Two proposed lower bounds for 9 electrons (5 up, 4 down) in a 3D trap

In the 3D continuum and in oscillator units, 9 electrons (5 up, 4 down) have H = Σ (pᵢ² + rᵢ²)/2 + Σ 6/rᵢⱼ, with 36 pairs. E is the lowest energy.
Test these claims.
(a) The oscillator shells give at least 43/2, and by convexity the classical potential energy is at least 324/54^(1/3), so E ≥ 43/2 + 324/54^(1/3).
(b) Use 1/r ≥ 3/(2·4.0) − r²/(2·4.0³) and Σ rᵢⱼ² ≤ 9Σ rᵢ², then fill the softened oscillator: E ≥ (43/2)·√(1 − 54/4.0³) + 324/4.0.

Final and intermediate bounds are rounded outwards (lower ones down, upper ones up), with their coefficients rounded in the safe direction. Gaps come from the printed bounds.

1. A determinant. Fill the unit oscillator's orbitals, labelled by Cartesian quanta: (0,0,0) (1,0,0) (0,1,0) (0,0,1) (1,1,0) for spin up; (0,0,0) (1,0,0) (0,1,0) (0,0,1) for spin down. The pair distribution follows from the form factors ⟨a|e^(ik·r)|b⟩, quoted without e^(−x/2), where x = k²/2. Each mode contributes the Laguerre polynomial Lₙ(y) on the diagonal, and the squared modulus (m!/n!)y^(n−m)[Lₘ^(n−m)(y)]² between m < n quanta, with y half the square of that component of k. The squared form factors between different orbitals average to x/3 for (0,0,0)(1,0,0), (0,0,0)(0,1,0), (0,0,0)(0,0,1); x²/15 for (0,0,0)(1,1,0), (1,0,0)(0,1,0), (1,0,0)(0,0,1), (0,1,0)(0,0,1); x/3 − 2x²/15 + x³/35 for (1,0,0)(1,1,0), (0,1,0)(1,1,0); x³/105 for (0,0,1)(1,1,0).
Averaged over directions, the square of the diagonal form factors' sum is 81 − 48x + 8.4x² − 8x³/21 + x⁴/105.
Exchange removes the sum of all squared moduli, 5 + 19x²/15 + 2x³/105 + x⁴/105 (spin up) and 4 + x² (spin down).
Halving the rest, Σ⟨e^(ik·rᵢⱼ)⟩ = (36 − 24x + 46x²/15 − x³/5)e^(−x). By Fourier transformation, xʲe^(−x) adds to ⟨rˢ⟩ the Gaussian's value times (−s/2)(1 − s/2)…(j − 1 − s/2).
In Σ⟨1/rᵢⱼ⟩ the powers of x count as 1, 1/2, 3/4, 15/8 times √(2/π), which gives (36 − 12 + 2.3 − 3/8)·√(2/π) ≤ 20.686.
No particle can lose a quantum, so the centre of mass is in its ground state, and the relative motion has the oscillator energy 8 + 12 = 20, half of it kinetic.

2. The upper bound. Stretching only the relative coordinates by t gives ⟨H⟩ ≤ 3/2 + 10/t² + 10t² + 124.12/t. At t = 1.9, E ≤ 105.7.

3. A bound that holds. 1/r is convex in r², so 1/r ≥ 3/(2d) − r²/(2d³) for any d > 0, which leaves a solvable oscillator. The sum of rᵢⱼ² is the particle number times the sum of squared distances from the centre of mass, so only the relative modes soften, to a frequency Ω. Here Ω² = 1 − 54/d³ and the constant is 324/d. Filling shells, the relative modes give at least 20Ω. At and near the optimized d:
d = 4: Ω = √(1 − 54/4³) ≥ 0.3952 and E ≥ 3/2 + 20·0.3952 + 324/4 ≥ 90.4
d = 4.9: Ω = √(1 − 54/4.9³) ≥ 0.7355 and E ≥ 3/2 + 20·0.7355 + 324/4.9 ≥ 82.3

4. The claims.
(a) comes to 107.2 (rounded down), and is false: the trial state lies at least 1.5 below it. Both numbers use the whole trap.
(b) comes to 89.4 (rounded down), and is sound. It softens the centre of mass too, which step 3 avoids.

Result: 90.4 ≤ E ≤ 105.7. Relative to the trial energy's rise above the free level, 105.7 − 43/2 = 84.2, the gaps are 18.2% (tangent) and 19.4% (claim (b)).